An organic radical with 12 nuclei, in a field

An electron spin 1/2 has H = 80 Sᶻ + Σ A S·I (model values, MHz) with 3 × ¹H (I = 1/2, A = 12), 4 × ²H (I = 1, A = 6), 1 × ²H (I = 1, A = 4), 3 × ¹H (I = 1/2, A = −5) and 1 × ³¹P (I = 1/2, A = −50). Bound the lowest energy E at M = Sᶻ + Σ Iᶻ = −5, 0 and 5.

Bounds are rounded outwards (lower ones down, upper ones up), and the pieces' minima and the coefficients in Hψ/ψ are rounded down. Gains and percentages come from the printed bounds.

A star of bonds has no sign problem, so by Perron–Frobenius each group's total spin K is maximal in the lowest state, K = (3/2, 4, 1, 3/2, 1/2). Give each a piece A S·K + βSᶻ − μm, with m = Sᶻ + Kᶻ. These sum to H − μM if Σβ = 80 + 4μ, and then E ≥ μM + the sum of their minima. Their lower Breit–Rabi levels are −A/4 − μm − ½√(A²(K+½)² + 2Aβm + β²), or AK/2 ± β/2 − μm in the stretched states m = ±(K+½). With μ = 0, β = (43, 24, 13, 0, 0) gives E ≥ −32.399 − 25.547 − 9.016 − 3.750 − 12.500 = −83.212 at every M.

Barta's bound is E ≥ min Hψ/ψ for any ψ > 0, with the off-diagonal elements made negative. View a group as 2K qubits with n up, and take ψ = Π zⁿ. To the diagonal energy, flip-flops add −Σ|A|z(2K − n)/2 with the electron up, and −Σ|A|n/(2z) with it down.

M = −5. The basis state Sᶻ = −1/2, Kᶻ = (3/2, −3, −1, −3/2, −1/2) gives E ≤ −(80 + 12×3/2 − 6×3 − 4×1 + 5×3/2 + 50×1/2)/2 = −54.25. With μ = −4 the minima are:
  A = 12, β = 26.5, at m = 0: −3 − ½√(24² + 26.5²) ≥ −20.877
  A = 6, β = 49.5, at m = −7/2: −1.5 − 14 − ½√(27² − 2079 + 49.5²) ≥ −32.086
  A = 4, β = 4, at m = −3/2 (stretched): 2 − 2 − 6 ≥ −6.000
  A = −5, β = −8.6, at m = −2 (stretched): −3.75 + 4.3 − 8 ≥ −7.450
  A = −50, β = −7.4, at m = −1 (stretched): −12.5 + 3.7 − 4 ≥ −12.800
So E ≥ −20.877 − 32.086 − 6.000 − 7.450 − 12.800 + 20 = −59.213. With z = (2.5, 0.85, 0.44, 0.28, 0.93), Hψ/ψ is at least:
  electron up, Σn = 3: −59.26 + 21n₁ + 5.55n₂ + 2.88n₃ − 1.8n₄ − 1.75n₅, least at (0, 0, 0, 3, 0): −64.66
  electron down, Σn = 4: −33.25 − 8.4n₁ − 6.53n₂ − 6.546n₃ − 6.429n₄ − 1.882n₅, least at (3, 0, 1, 0, 0): −64.996
So E ≥ −64.996 by Barta. Diagonalizing 77 states certifies [−57.563, −57.562], with ⟨Kᶻ⟩ ≈ (0.99, −2.68, −0.93, −1.48, −0.46).

M = 0. The basis state Sᶻ = −1/2, Kᶻ = (3/2, 2, −1, −3/2, −1/2) gives E ≤ −(80 + 12×3/2 + 6×2 − 4×1 + 5×3/2 + 50×1/2)/2 = −69.25. With μ = −2.3 the minima are:
  A = 12, β = 26.8, at m = 1: −3 + 2.3 − ½√(24² + 643.2 + 26.8²) ≥ −22.709
  A = 6, β = 41.8, at m = 3/2: −1.5 + 3.45 − ½√(27² + 752.4 + 41.8²) ≥ −26.461
  A = 4, β = 12.5, at m = −1/2: −1 − 1.15 − ½√(6² − 50 + 12.5²) ≥ −8.114
  A = −5, β = −5.9, at m = −1: 1.25 − 2.3 − ½√(10² − 59 + 5.9²) ≥ −5.404
  A = −50, β = −4.4, at m = −1 (stretched): −12.5 + 2.2 − 2.3 ≥ −12.600
So E ≥ −22.709 − 26.461 − 8.114 − 5.404 − 12.600 = −75.288. With z = (2.6, 2.6, 1, 1, 1), Hψ/ψ is at least:
  electron up, Σn = 8: −112.45 + 21.6n₁ + 10.8n₂ + 4n₃, least at (0, 2, 2, 3, 1): −82.85
  electron down, Σn = 9: −33.25 − 8.308n₁ − 4.154n₂ − 4n₃, least at (3, 6, 0, 0, 0): −83.098
So E ≥ −83.098 by Barta. Diagonalizing 190 states certifies [−72.278, −72.277], with ⟨Kᶻ⟩ ≈ (1.33, 1.81, −0.72, −1.48, −0.47).

M = 5. The basis state Sᶻ = −1/2, Kᶻ = (3/2, 4, 1, −1/2, −1/2) gives E ≤ −(80 + 12×3/2 + 6×4 + 4×1 + 5×1/2 + 50×1/2)/2 = −76.75. With μ = 1.9 the minima are:
  A = 12, β = 37, at m = 1: −3 − 1.9 − ½√(24² + 888 + 37²) ≥ −31.513
  A = 6, β = 19, at m = 7/2: −1.5 − 6.65 − ½√(27² + 798 + 19²) ≥ −29.876
  A = 4, β = 11.6, at m = 1/2: −1 − 0.95 − ½√(6² + 46.4 + 11.6²) ≥ −9.315
  A = −5, β = 16, at m = −1: 1.25 + 1.9 − ½√(10² + 160 + 16²) ≥ −8.208
  A = −50, β = 4, at m = −1 (stretched): −12.5 − 2 + 1.9 ≥ −12.600
So E ≥ −31.513 − 29.876 − 9.315 − 8.208 − 12.600 + 9.5 = −82.012. With z = (4.43, 9.87, 15.3, 14, 1.1), Hψ/ψ is at least:
  electron up, Σn = 13: −477.07 + 32.58n₁ + 32.61n₂ + 32.6n₃ + 32.5n₄ + 2.5n₅, least at (3, 4, 2, 3, 1): −83.69
  electron down, Σn = 14: −33.25 − 7.355n₁ − 3.304n₂ − 2.131n₃ + 2.321n₄ + 2.272n₅, least at (3, 8, 2, 0, 1): −83.737
So E ≥ −83.737 by Barta. Diagonalizing 77 states certifies [−78.4140, −78.4139], with ⟨Kᶻ⟩ ≈ (1.48, 3.98, 1.00, −0.49, −0.49).

Each bound's distance from the upper end of E's enclosure, relative to that end's gain below the basis state. The last two bounds optimize a log ψ that is quadratic in the n's:
M | gain | pieces | Barta | quadratic, lower | quadratic, upper
−5 | 3.312 | 50% | 224% | −58.05 (15%) | −57.536 (0.79%)
0 | 3.027 | 99.5% | 357% | −72.80 (17%) | −72.259 (0.59%)
5 | 1.6639 | 216% | 320% | −78.75 (20%) | −78.4122 (0.10%)